A stack of six layers of electrons and holes

Fermions with the Coulomb interaction fill parallel planes, each with density 1/(πr_s²) and a neutralizing background in that plane, with no tunnelling. In Hartree units, we bound the ground-state energy per particle, ε, for d = 20, 40 and 100.

Layer | Height z | Charge | r_s | Flavours | Principal masses
1 | 0 | −1 | 50 | 1 | 1, 5
2 | d | 1 | 50 | 6 | 1, 4
3 | 2d | 1 | 40 | 2 | 1, 5
4 | 3d | −1 | 30 | 2 | 1
5 | 4d | 1 | 60 | 1 | 1, 4
6 | 6d | 1 | 30 | 6 | 2

Bounds on ε are rounded outwards (lower ones down, upper ones up). Gaps and the trial's gain come from the printed numbers.

A layer with ν flavours has kinetic energy at least t = 1/(ν m r_s²), and its Fermi sea has the exchange energy −8/(3π√ν r_s), with m the masses' geometric mean and exchange reduced by the ellipse. From above, each layer is independently a sea, a polarized sea or a crystal (a polarized determinant of Gaussians on a triangular lattice). Let x be its share of the particles.

Layer | Share x | t | Exchange | Best state | Kinetic | Potential
1 | 144/1413 | 0.000179 | −0.0163 | crystal | 0.00108 | −0.02119
2 | 144/1413 | 0.0000333 | −0.00673 | crystal | 0.00113 | −0.02119
3 | 225/1413 | 0.000140 | −0.0144 | crystal | 0.00143 | −0.02627
4 | 400/1413 | 0.000556 | −0.0200 | crystal | 0.00308 | −0.03426
5 | 100/1413 | 0.000139 | −0.0137 | crystal | 0.000782 | −0.01766
6 | 400/1413 | 0.0000926 | −0.0116 | crystal | 0.00212 | −0.03502
So Σxt = 0.00024 and ε ≤ −0.0273.

From below (Onsager, Lieb–Narnhofer), smear each charge of layer i, and its background, over a ball of radius Rᵢ, and let zᵢⱼ be the layers' distances. By Newton's theorem that can only lower repulsion, and leaves attraction alone if Rᵢ + Rⱼ ≤ zᵢⱼ. The smeared energy is positive, once the self-energies 3x/(5R) are added. A sheet's potential is −2πn|z|, so unsmearing the backgrounds costs xᵢ⟨|zᵢⱼ + h − h′| − zᵢⱼ⟩/r_s,j² for each ordered pair of layers, h and h′ being heights in their balls. Within a layer that's 18xR/(35r_s²). For hollow shells 3/5 and 18/35 become 1/2 and 2/3.

d = 20 | 1 | 2 | 3 | 4 | 5 | 6
R | 10 | 10 | 9.6 | 10.4 | 9.6 | 32.4
R/r_s | 0.20 | 0.20 | 0.24 | 0.35 | 0.16 | 1.1
self-energy | 0.00611 | 0.00611 | 0.00995 | 0.01633 | 0.00442 | 0.00524
own background | 0.00021 | 0.00021 | 0.00049 | 0.00168 | 0.00010 | 0.00524
Opposite charges about touch for 1–2 (10 + 10 ≤ 20), 3–4 (9.6 + 10.4 ≤ 20) and 4–5 (10.4 + 9.6 ≤ 20). The overlap 5–6 costs less than 0.00001. So ε ≥ 0.00024 − 0.04816 − 0.00793 − 0.00001, which certifies −0.0559.

d = 40 | 1 | 2 | 3 | 4 | 5 | 6
R | 20 | 20 | 20.3 | 19.7 | 20.3 | 32.4
R/r_s | 0.40 | 0.40 | 0.51 | 0.66 | 0.34 | 1.1
self-energy | 0.00306 | 0.00306 | 0.00471 | 0.00862 | 0.00209 | 0.00524
own background | 0.00042 | 0.00042 | 0.00104 | 0.00319 | 0.00021 | 0.00524
Opposite charges about touch for 1–2 (20 + 20 ≤ 40), 3–4 (20.3 + 19.7 ≤ 40) and 4–5 (19.7 + 20.3 ≤ 40). The overlap 2–3 costs less than 0.00001. So ε ≥ 0.00024 − 0.02678 − 0.01052 − 0.00001, which certifies −0.0371.

d = 100 | 1 | 2 | 3 | 4 | 5 | 6
R | 50 | 50 | 43 | 32 | 65 | 32
R/r_s | 1.0 | 1.0 | 1.1 | 1.1 | 1.1 | 1.1
self-energy | 0.00122 | 0.00122 | 0.00222 | 0.00531 | 0.00065 | 0.00531
own background | 0.00105 | 0.00105 | 0.00220 | 0.00518 | 0.00066 | 0.00518
Opposite charges about touch for 1–2 (50 + 50 ≤ 100). No two layers' balls overlap. So ε ≥ 0.00024 − 0.01593 − 0.01532, which certifies −0.0311.

ε ≥ | d = 20 | d = 40 | d = 100
equal shells | −0.0553 (R = 10) | −0.0359 (R = 20) | −0.0331 (R = 30)
unequal shells | −0.0500 | −0.0355 | −0.0323
unequal balls | −0.0559 | −0.0371 | −0.0311
best gap/0.0275, the trial's gain over Σxt | 83% | 30% | 14%